A quantum dot of twelve unit cubes in three layers

Layer 1:
· · · ·
· · · ·
A B · ·

Layer 2:
· C D E
· F G ·
· H · ·

Layer 3:
· I J ·
· K L ·
· · · ·

Layers are stacked along z, with x to the right and y up the page. Bound the lowest eigenvalue λ of the continuum −∇² in the union of A to L, with ψ = 0 on its surface. Is the seven-point finite-difference eigenvalue a bound here?

Bounds are rounded outwards (lower ones down, upper ones up). Gaps come from the printed bounds.

Enlarging the dot lowers λ, so the enclosing 4×3×3 box gives λ ≥ π²(1/16 + 1/9 + 1/9) ≥ 2.810. The ball of the same volume 12, with a radius just under 1.4203, lies lower too (Faber–Krahn), so λ ≥ π²/1.4203² ≥ 4.892. Along a wall-to-wall chord of length ℓ, the kinetic energy is at least π²/ℓ² per unit probability. Summed over the axis-parallel chords through a point, 1/ℓ² is 1/9 + 1/9 + 1/4 = 17/36 in C; 1/9 + 1/4 + 1/4 = 11/18 in D and F; 1/4 + 1/4 + 1/4 = 3/4 in G, I, J, K and L; 1/9 + 1/4 + 1 = 49/36 in H; 1/4 + 1/4 + 1 = 3/2 in B; 1/9 + 1 + 1 = 19/9 in E; and no less in A. So λ ≥ 17π²/36 ≥ 4.660.

A plane section, which costs at least its own lowest level (certified separately), can replace two of the chords. Each cube then pays for its section and for the chord normal to it.

normal | sections and their lower bounds | a cheapest cube | λ ≥
x | BCFHIK 4.66; DGJL 4.93; A, E 19.73 | C: 4.66 + π²/9 | 5.75
y | CDEIJ 4.69; FGKL 4.93; ABH 9.58 | C: 4.69 + π²/9 | 5.78
z | CDEFGH 4.48; IJKL 4.93; AB 12.33 | C: 4.48 + π²/4 | 6.94

The inscribed 2×2×2 box CDFGIJKL gives λ ≤ 3π²/4 ≤ 7.403. A better trial state mixes the normalized ground states of three boxes, each extended by zero: u₁ on CDFGIJKL (2×2×2, level 7.403), u₂ on CDE (3×1×1, level 20.84) and u₃ on CFH (1×3×1, level 20.84). Where they overlap, (∫uᵢuⱼ, ∫∇uᵢ·∇uⱼ) is (0.291, 1.77) for u₁u₂ and u₁u₃; (0.128, 1.55) for u₂u₃. These are rounded to the safe side, and ψ = 100u₁ + 3u₂ + 3u₃ has ∫ψ² ≥ 10369.504 and ∫|∇ψ|² ≤ 76557.02, so λ ≤ 7.383.

Hersch's method gives each shared face its own number p, and adds p∫ψ² over that face to the energy on one side and −p∫ψ² on the other, which changes nothing in total. Each cube then separates into intervals with these Robin coefficients at their ends (∞ at walls), and λ is at least the lowest cube's level. The table gives each interval's two coefficients and its ground state, with rounded constants and coordinates measured within the cube, and adds up the exact levels, each rounded down.

cube | x ends: ground state | y | z | level ≥
A | (∞, −3.55): sinh(3.54x) | (∞, ∞): sin(πy) | (∞, ∞): sin(πz) | −12.57 + 9.86 + 9.86 = 7.15
B | (3.55, ∞): sin(2.52(1−x)) | (∞, ∞): sin(πy) | (∞, −3.03): sinh(3.02z) | 6.36 + 9.86 − 9.10 = 7.12
C | (∞, −0.04): sin(1.54x) | (−0.04, ∞): sin(1.54(1−y)) | (∞, −0.05): sin(1.54z) | 2.38 + 2.38 + 2.36 = 7.12
D | (0.04, 3.55): sin(1.26(1−x) + 0.34) | (0.11, ∞): sin(1.64(1−y)) | (∞, 0.2): sin(1.69z) | 1.59 + 2.68 + 2.85 = 7.12
E | (−3.55, ∞): sinh(3.54(1−x)) | (∞, ∞): sin(πy) | (∞, ∞): sin(πz) | −12.57 + 9.86 + 9.86 = 7.15
F | (∞, 0.13): sin(1.65x) | (2.98, 0.04): sin(1.22y + 0.39) | (∞, 0.24): sin(1.71z) | 2.72 + 1.47 + 2.92 = 7.11
G | (−0.13, ∞): sin(1.48(1−x)) | (∞, −0.11): sin(1.50y) | (∞, 0.11): sin(1.64z) | 2.20 + 2.24 + 2.68 = 7.12
H | (∞, ∞): sin(πx) | (∞, −2.98): sinh(2.96y) | (3.03, ∞): sin(2.46(1−z)) | 9.86 − 8.79 + 6.05 = 7.12
I | (∞, −0.08): sin(1.52x) | (−0.1, ∞): sin(1.50(1−y)) | (0.05, ∞): sin(1.60(1−z)) | 2.30 + 2.26 + 2.56 = 7.12
J | (0.08, ∞): sin(1.62(1−x)) | (0, ∞): cos(πy/2) | (−0.2, ∞): sin(1.43(1−z)) | 2.62 + 2.46 + 2.05 = 7.13
K | (∞, 0.02): sin(1.58x) | (∞, 0.1): sin(1.63y) | (−0.24, ∞): sin(1.40(1−z)) | 2.50 + 2.66 + 1.96 = 7.12
L | (−0.02, ∞): sin(1.56(1−x)) | (∞, 0): sin(πy/2) | (−0.11, ∞): sin(1.50(1−z)) | 2.42 + 2.46 + 2.24 = 7.12

Hence λ ≥ 7.11, set by F, which beats the planes' 6.94. Subdividing tightens this. Each row below uses the optimal p on its grid for the lower bound, and Rayleigh–Ritz with piecewise triquadratic functions for the upper one. Graded parts grow as 1:3:5 from both ends.

parts per side | numbers p | functions | lower | upper | gap/upper | time
1 | 16 | 35 | 7.13 | 7.37 | 3.3% | 10 ms
2 equal | 208 | 487 | 7.192 | 7.288 | 1.3% | 40 ms
4 equal | 1984 | 4943 | 7.231 | 7.275 | 0.60% | 0.5 s
4 graded | 1984 | 4943 | 7.243 | 7.273 | 0.41% | 0.6 s
6 graded | 7056 | 17975 | 7.255 | 7.270 | 0.21% | 5.1 s

On a box, the seven-point Laplacian always underestimates λ. On this region it gives, in floating point:

spacing | inner points | eigenvalue | verdict
1/2 | 35 | 6.996 | too low
1/3 | 173 | 7.171 | too low
1/4 | 487 | 7.226 | too low
1/6 | 1931 | 7.259 | inside the enclosure
1/8 | 4943 | 7.268 | inside the enclosure

So it is not an upper bound, and these grids don't refute it as a lower one.